The anatomy of a DQG certificate for formaldazine (H₂CNNCH₂) with its C1–N1–N2–C2 dihedral at 120°, (10e, 10o)

The model geometry is C2, with these bond lengths in Å: C1–N1, C2–N2 1.26; N1–N2 1.27; C1–H1, C2–H3 1.09; C1–H2, C2–H4 1.08. Angles: N2–N1–C1 132°, H1–C1–N1 124°, H2–C1–N1 118°. Dihedrals: C2–N2–N1–C1 102°, N2–N1–C1–H1 −10°, H2–C1–N1–N2 169°. From there the two halves turn rigidly about N1–N2, until the dihedral C1–N1–N2–C2 is 120°. H is the Coulomb Hamiltonian of 10 electrons in the 10 natural orbitals of a ¹A CASSCF/6-31G solution, with 10 inner orbitals (5 a, 5 b) kept full. This finite model is defined by its integrals in double precision, and its lower bounds say nothing about the continuum.

Orbitals (C2 labels; main atomic weights):
1 (a): σ(N1–N2); N 2p 63%, C 2p 16%
2 (b): σ(C1–H1, C2–H3); H1/H3 1s 44%, C 2p 40%
3 (a): σ(N–N, C–H); H1/H3 1s 36%, C 2p 25%, N 2p 24%
4 (a): π(C–N); N 2p 55%, C 2p 44%
5 (b): π(C–N); C 2p 55%, N 2p 45%
6 (a): π*(C–N); C 2p 56%, N 2p 43%
7 (b): π*(C–N, N–N); N 2p 54%, C 2p 45%
8 (b): σ*(C1–H1, C2–H3); H1/H3 1s 49%, C 2p 22%
9 (a): σ*(C1–H1, C2–H3); H1/H3 1s 53%, C 2p 25%
10 (b): σ*(N1–N2); N 2p 57%, N 2s 29%

The determinant Φ with occupations |2222200000⟩ lies at −186.7622 hartree. E is H's lowest singlet eigenvalue, in millihartree (mEh) from there, and −E will be called the correlation energy. Which spin and symmetry blocks of the D, Q and G conditions carry the lower bound, and which squares hold its slack?

Energy bounds are rounded outwards (lower ones down, upper ones up). The gaps and percentages that follow come from the printed numbers, except the channels' shares in Φ and Ψ, which are rounded to add up to 100%.

⟨H⟩ is linear in the one- and two-electron density matrices (the moments), so its minimum under conditions that every state obeys is a lower bound, here certified in interval arithmetic. The minimizing moments are called the optimum. With annihilators a, occupations n = a†a and their total N, ⟨B†B⟩ ≥ 0 for any linear combination B of monomials aa (D), a†a† (Q) or a†a (G). The moments are spin-invariant, and obey the sum rules ⟨X(N − 10)⟩ = ⟨XS_z⟩ = 0 for X = 1 or a†a. So the 10 electrons form 15 singlet and 30 triplet pairs, as do the 10 holes. The singlet operators are P(p,q) = (a_p↑a_q↓ + a_q↑a_p↓)/√2, P(p,p) = a_p↑a_p↓ and C(p,q) = (a†_p↑a_q↑ + a†_p↓a_q↓)/√2, and the triplets are represented by R(p,q) = a_p↑a_q↑ and M(p,q) = a†_p↑a_q↓. Each condition thus splits into a singlet and a triplet channel, which are matrices with a row for each operator.

Full CI (9,752 ¹A functions) gives a state Ψ with the leading weights |2222200000⟩ 0.883, |2221111000⟩ 0.040, |2222020000⟩ 0.013, |2220220000⟩ 0.012, |2222002000⟩ 0.011, |2220202000⟩ 0.0063 and occupations 1.982, 1.980, 1.980, 1.913, 1.901, 0.101, 0.086, 0.019, 0.019, 0.017. Ψ proves E ≤ −132.22 and is numerically exact, so a lower bound's gap to that is its own slack. DQG gives E ≥ −144.62 in 2.8 s, a gap of 12.40 mEh, or 9.4% of the correlation energy.

The multipliers found write H − L = Σ w B†B, with L the bound and w ≥ 0 in mEh, up to the sum rules and the spin average. So in Φ the squares add up to −L = 144.62 mEh. These are the largest, with the leading terms of each normalized B (all such details are uncertified).
block | terms of B that annihilate Φ | its other terms | w | ⟨B†B⟩ in Φ | product
G singlet B | 0.63 C(1,10) − 0.41 C(3,10) + 0.25 C(1,8) + … | 0.07 C(7,4) + 0.07 C(10,1) + 0.05 C(6,5) − 0.05 C(10,3) + 0.03 C(8,1) + … | 1195 | 0.017 | 20.3
G singlet A | 0.44 C(10,10) − 0.35 C(1,3) − 0.32 C(3,1) + … | 0.28 C(1,1) − 0.27 C(2,2) + 0.07 C(6,4) + 0.07 C(7,5) − 0.06 C(3,3) + … | 1567 | 0.010 | 15.7
G singlet B | 0.65 C(2,9) − 0.53 C(3,8) − 0.29 C(1,8) + … | 0.07 C(6,5) + 0.07 C(9,2) + 0.06 C(7,4) − 0.05 C(8,3) − 0.03 C(8,1) + … | 851 | 0.017 | 14.5
G singlet A | 0.61 C(2,8) − 0.54 C(3,9) − 0.37 C(1,9) + … | −0.11 C(5,5) − 0.09 C(4,4) + 0.08 C(1,1) + 0.07 C(3,3) + 0.06 C(8,2) + … | 844 | 0.015 | 12.7
That is 44% of the sum.

In Ψ they add up to the gap, and the bound would be exact if every B annihilated Ψ. These are the largest there.
block | terms of B that annihilate Φ | its other terms | w | ⟨B†B⟩ in Ψ | product
G singlet A | 0.44 C(10,10) − 0.35 C(1,3) − 0.32 C(3,1) + … | 0.28 C(1,1) − 0.27 C(2,2) + 0.07 C(6,4) + 0.07 C(7,5) − 0.06 C(3,3) + … | 1567 | 0.00058 | 0.909
G singlet B | 0.44 C(7,9) − 0.43 C(2,4) + 0.35 C(6,8) + … | 0.01 C(7,4) + … | 148 | 0.0058 | 0.858
G singlet A | 0.46 C(7,8) − 0.45 C(2,5) + 0.40 C(6,9) + … | −0.10 C(5,5) + 0.09 C(2,2) − 0.04 C(4,4) + 0.04 C(1,1) + 0.02 C(3,3) + … | 145 | 0.0057 | 0.827
G singlet A | 0.42 C(5,7) + 0.40 C(4,6) − 0.31 C(7,10) + … | −0.26 C(1,1) + 0.24 C(4,4) + 0.23 C(5,5) − 0.14 C(3,3) + 0.11 C(7,5) + … | 403 | 0.0020 | 0.806
That is 27% of the sum.

Each channel's share of those two sums, over all its squares before rounding, and the bound without it:
channel | rows | in Φ | in Ψ | E ≥ without it | factor on the gap
D singlet | 55 | 7% | 5% | −149.26 | ×1.37
D triplet | 45 | < 1% | 7% | −145.02 | ×1.03
Q singlet | 55 | 6% | 4% | −148.42 | ×1.31
Q triplet | 45 | < 1% | 2% | −144.70 | ×1.01
G singlet | 100 | 61% | 62% | −1478 | ×109
G triplet | 100 | 26% | 20% | −163.4 | ×2.51

Without the G singlet, the optimum violates G, for example on orbitals 4, 5 [π(C–N)], 6 [π*(C–N)] and 7 [π*(C–N, N–N)]. Take B₁ = a†₇↓a₆↓ and B₂ = a†₄↑a₅↑.
rounded mean of | Ψ | optimum
B₁†B₁ = n₆↓(1−n₇↓) = n₆↓ − n₆↓n₇↓ | 0.048 | 0.205
B₂†B₂ = (1−n₄↑)n₅↑ = n₅↑ − n₄↑n₅↑ | 0.041 | 0.038
B₁†B₂ = a†₆↓a₇↓a†₄↑a₅↑ = a†₄↑a†₆↓a₇↓a₅↑ | −0.022 | −0.293
In the last column the cross term's size exceeds the Cauchy–Schwarz limit √(0.205×0.038) = 0.088. For B = B₁ + B₂, ⟨B†B⟩ = 0.205 + 0.038 − 2×0.293 = −0.343, against 0.045 in Ψ.

Without the G triplet, the optimum violates G, for example on orbitals 6 [π*(C–N)] and 7 [π*(C–N, N–N)]. Take B₁ = a†₇↑a₆↓ and B₂ = a†₆↑a₇↓.
rounded mean of | Ψ | optimum
B₁†B₁ = n₆↓(1−n₇↑) = n₆↓ − n₆↓n₇↑ | 0.028 | 0.010
B₂†B₂ = (1−n₆↑)n₇↓ = n₇↓ − n₆↑n₇↓ | 0.020 | 0.004
B₁†B₂ = a†₆↓a₇↑a†₆↑a₇↓ = −a†₆↑a†₆↓a₇↓a₇↑ | −0.021 | −0.024
In the last column the cross term's size exceeds the Cauchy–Schwarz limit √(0.010×0.004) = 0.006. For B = B₁ + B₂, ⟨B†B⟩ = 0.010 + 0.004 − 2×0.024 = −0.034, against 0.006 in Ψ.

Without the D singlet, the optimum violates D, for example on orbitals 4 [π(C–N)], 6 [π*(C–N)] and 10 [σ*(N1–N2)]. Take B₁ = a₄↓a₄↑, B₂ = a₆↓a₆↑ and B₃ = a₁₀↓a₁₀↑.
rounded mean of | Ψ | optimum
B₁†B₁ = n₄↑n₄↓ | 0.934 | 0.935
B₂†B₂ = n₆↑n₆↓ | 0.028 | 0.029
B₃†B₃ = n₁₀↑n₁₀↓ | 0.005 | 0.007
B₁†B₂ = a†₄↑a†₄↓a₆↓a₆↑ | −0.109 | −0.119
B₁†B₃ = a†₄↑a†₄↓a₁₀↓a₁₀↑ | −0.007 | −0.045
B₂†B₃ = a†₆↑a†₆↓a₁₀↓a₁₀↑ | 0.002 | −0.012
For B = B₁ + 4B₂ + 5B₃, the last column gives ⟨B†B⟩ = 0.935 + 16×0.029 + 25×0.007 − 8×0.119 − 10×0.045 − 40×0.012 = −0.308, against 0.645 in Ψ.

Without the Q singlet, the optimum violates Q, for example on orbitals 1 [σ(N1–N2)], 4 [π(C–N)] and 6 [π*(C–N)]. Take B₁ = a†₆↑a†₆↓, B₂ = a†₄↑a†₄↓ and B₃ = a†₁↑a†₁↓.
rounded mean of | Ψ | optimum
B₁†B₁ = (1−n₆↑)(1−n₆↓) = 1 − n₆↑ − n₆↓ + n₆↑n₆↓ | 0.9270 | 0.9240
B₂†B₂ = (1−n₄↑)(1−n₄↓) = 1 − n₄↑ − n₄↓ + n₄↑n₄↓ | 0.0206 | 0.0208
B₃†B₃ = (1−n₁↑)(1−n₁↓) = 1 − n₁↑ − n₁↓ + n₁↑n₁↓ | 0.0038 | 0.0055
B₁†B₂ = a₆↓a₆↑a†₄↑a†₄↓ = a†₄↑a†₄↓a₆↓a₆↑ | −0.1086 | −0.1144
B₁†B₃ = a₆↓a₆↑a†₁↑a†₁↓ = a†₁↑a†₁↓a₆↓a₆↑ | −0.0052 | −0.0356
B₂†B₃ = a₄↓a₄↑a†₁↑a†₁↓ = a†₁↑a†₁↓a₄↓a₄↑ | 0.0015 | −0.0050
For B = B₁ + 5B₂ + 6B₃, the last column gives ⟨B†B⟩ = 0.9240 + 25×0.0208 + 36×0.0055 − 10×0.1144 − 12×0.0356 − 60×0.0050 = −0.2292, against 0.5204 in Ψ.

Without the D triplet, the optimum violates D, for example on orbitals 1 [σ(N1–N2)], 2 [σ(C1–H1, C2–H3)], 3 [σ(N–N, C–H)] and 8, 9 [σ*(C1–H1, C2–H3)]. Take B₁ = a₉↑a₁↑, B₂ = a₈↑a₂↑ and B₃ = a₉↑a₃↑.
rounded mean of | Ψ | optimum
B₁†B₁ = n₁↑n₉↑ | 0.00832 | 0.00610
B₂†B₂ = n₂↑n₈↑ | 0.00551 | 0.00394
B₃†B₃ = n₃↑n₉↑ | 0.00613 | 0.00361
B₁†B₂ = a†₁↑a†₉↑a₈↑a₂↑ | 0.00233 | 0.00257
B₁†B₃ = n₉↑a†₁↑a₃↑ | −0.00183 | −0.00079
B₂†B₃ = a†₂↑a†₈↑a₉↑a₃↑ | 0.00368 | 0.00296
For B = B₁ − 2B₂ + 2B₃, the last column gives ⟨B†B⟩ = 0.00610 + 4×0.00394 + 4×0.00361 − 4×0.00257 − 4×0.00079 − 8×0.00296 = −0.00082, against 0.00880 in Ψ.

Dropping a single symmetry block of G gives these lower bounds, and factors on the gap.
symmetry | rows | singlet | triplet
A | 50 | −377 (×19.7) | −150.76 (×1.50)
B | 50 | −1337 (×97.2) | −158.1 (×2.09)